The order of the low levels of two electrons on six charges 1/2 (centred trigonal bipyramid, R = 3 bohr)

Two electrons move in the continuum around fixed point charges: X(2) and X(3) are the poles of a trigonal bipyramid and X(4), X(5) and X(6) its equator, all at a distance R from X(1) at its centre, where R = 3. In atomic units Ĥ = h₁ + h₂ + 1/r₁₂, with h = −∇²/2 − (1/2)/r_X(1) − (1/2)/r_X(2) − (1/2)/r_X(3) − (1/2)/r_X(4) − (1/2)/r_X(5) − (1/2)/r_X(6). Energies omit the Coulomb energy among the centres, 5·(1/4)/3 + 6·(1/4)/4.243 + 3·(1/4)/5.196 + (1/4)/6 ≈ 0.956. The point group is D3h, with X(1) at (0, 0, 0), X(2) at (0, 0, 3.00) and X(4) at (3.00, 0, 0) and the others placed by symmetry. Levels are numbered 1¹A₁′, 2¹A₁′, … in each sector. How much of their order can be proved?

Bounds are rounded outwards (lower ones down, upper ones up). Gaps come from the printed numbers.

The states of h below −0.232 are counted by the eigenvalues above 1 of its Birman–Schwinger kernel. Expanding that in 1224 Sturmians, with a bound on the rest, shows that eigenvalue number 27 is at most 0.956, so there are only 26: 6×a₁′ + 3×a₂″ + 5×e′ + 3×e″ + a₂′. Gaussian orbitals |i⟩ approximate those, and a₁′ + e′ + e″ more allow for correlation. Bounds on their residuals prove h ≥ Σ eᵢ|i⟩⟨i| − 0.232(1 − P), where P projects on all 31. These are the main ones used below, with their radius about the centre of charge, their mean inverse distance from each kind of centre (which shows where they sit) and their e:

orbital | √⟨r²⟩ | ⟨1/r_X(1)⟩ | ⟨1/r_X(2)⟩ | ⟨1/r_X(4)⟩ | e
1a₁′ | 2.35 | 0.64 | 0.33 | 0.33 | −0.9228
1a₂″ | 3.40 | 0.35 | 0.43 | 0.25 | −0.6795
1e′ | 3.44 | 0.35 | 0.25 | 0.36 | −0.6578
2a₁′ | 4.11 | 0.33 | 0.40 | 0.24 | −0.5205
3a₁′ | 4.4 | 0.39 | 0.23 | 0.29 | −0.5049

Without repulsion a configuration has its bare energy, the sum of its e. A state with an electron outside P is only known to lie above −0.9228 − 0.232 = −1.1548, a ceiling on every bound from these orbitals. Bazley's projection restores part of the repulsion: by Cauchy–Schwarz, 1/r₁₂ is at least the operator that is (Q r₁₂ Q)⁻¹ on a set Q of configurations and 0 elsewhere, so that replacement lowers every level. Here Q holds all 961 products, and the true Ĥ in the same space gives upper bounds (49 s). Each gap is relative to the level's distance below the one-electron ion at −0.923.

level | leading configuration (uncertified) | its bare energy | lower | upper | gap
1¹A₁′ | (1a₁′)² 87% | −0.9228 − 0.9228 = −1.8456 | −1.500 | −1.489 | 1.9%
1³A₂″ | 1a₁′ 1a₂″ 95% | −0.9228 − 0.6795 = −1.6023 | −1.363 | −1.356 | 1.6%
1³E′ | 1a₁′ 1e′ 95% | −0.9228 − 0.6578 = −1.5806 | −1.339 | −1.333 | 1.5%
1¹A₂″ | 1a₁′ 1a₂″ 84% | −0.9228 − 0.6795 = −1.6023 | −1.292 | −1.277 | 4.2%
1¹E′ | 1a₁′ 1e′ 82% | −0.9228 − 0.6578 = −1.5806 | −1.282 | −1.269 | 3.8%
2¹A₁′ | 1a₁′ 2a₁′ 55% | −0.9228 − 0.5205 = −1.4433 | −1.221 | −1.213 | 2.8%
1³A₁′ | 1a₁′ 2a₁′ 52% | −0.9228 − 0.5205 = −1.4433 | −1.219 | −1.210 | 3.1%
2³A₁′ | 1a₁′ 3a₁′ 53% | −0.9228 − 0.5049 = −1.4277 | −1.206 | −1.197 | 3.3%
3¹A₁′ | 1a₁′ 3a₁′ 43% | −0.9228 − 0.5049 = −1.4277 | −1.173 | −1.159 | 5.9%

The same calculation puts every other level at −1.155 or above, so exactly 4·1 + 1·2 + 3·3 + 1·6 = 21 states lie lower, counting each level's spin and spatial degeneracy. The proved order is 1¹A₁′ < 1³A₂″ < 1³E′ < {1¹A₂″, 1¹E′} < {2¹A₁′, 1³A₁′} < 2³A₁′ < 3¹A₁′, with overlapping enclosures in braces. Repulsion puts 1³E′ below 1¹A₂″, although 1a₁′ 1e′ starts 0.0217 above 1a₁′ 1a₂″.

Separate Temple–Lehmann bounds with correlated Gaussians narrow 1¹A₁′ to [−1.492618, −1.492447], 1³A₂″ to [−1.358494, −1.358340], 1³E′ to [−1.335376, −1.335067], 1³A₁′ to [−1.21428, −1.21339] and 2³A₁′ to [−1.2021, −1.2007].

Where one configuration makes up at least half of both a triplet and a singlet of the same symmetry, the best of these enclosures test Hund's rule. The means are those of the pure configuration in each spin:

configuration | levels | ⟨r₁₂⟩ | ⟨1/r₁₂⟩ | singlet − triplet | lower level
1a₁′ 1a₂″ | 1³A₂″, 1¹A₂″ | 4.34, 3.33 | 0.263, 0.385 | [0.066340, 0.081494] | triplet
1a₁′ 1e′ | 1³E′, 1¹E′ | 4.32, 3.44 | 0.265, 0.373 | [0.053067, 0.066376] | triplet
1a₁′ 2a₁′ | 1³A₁′, 2¹A₁′ | 4.48, 4.32 | 0.255, 0.314 | [−0.00761, 0.00128] | undecided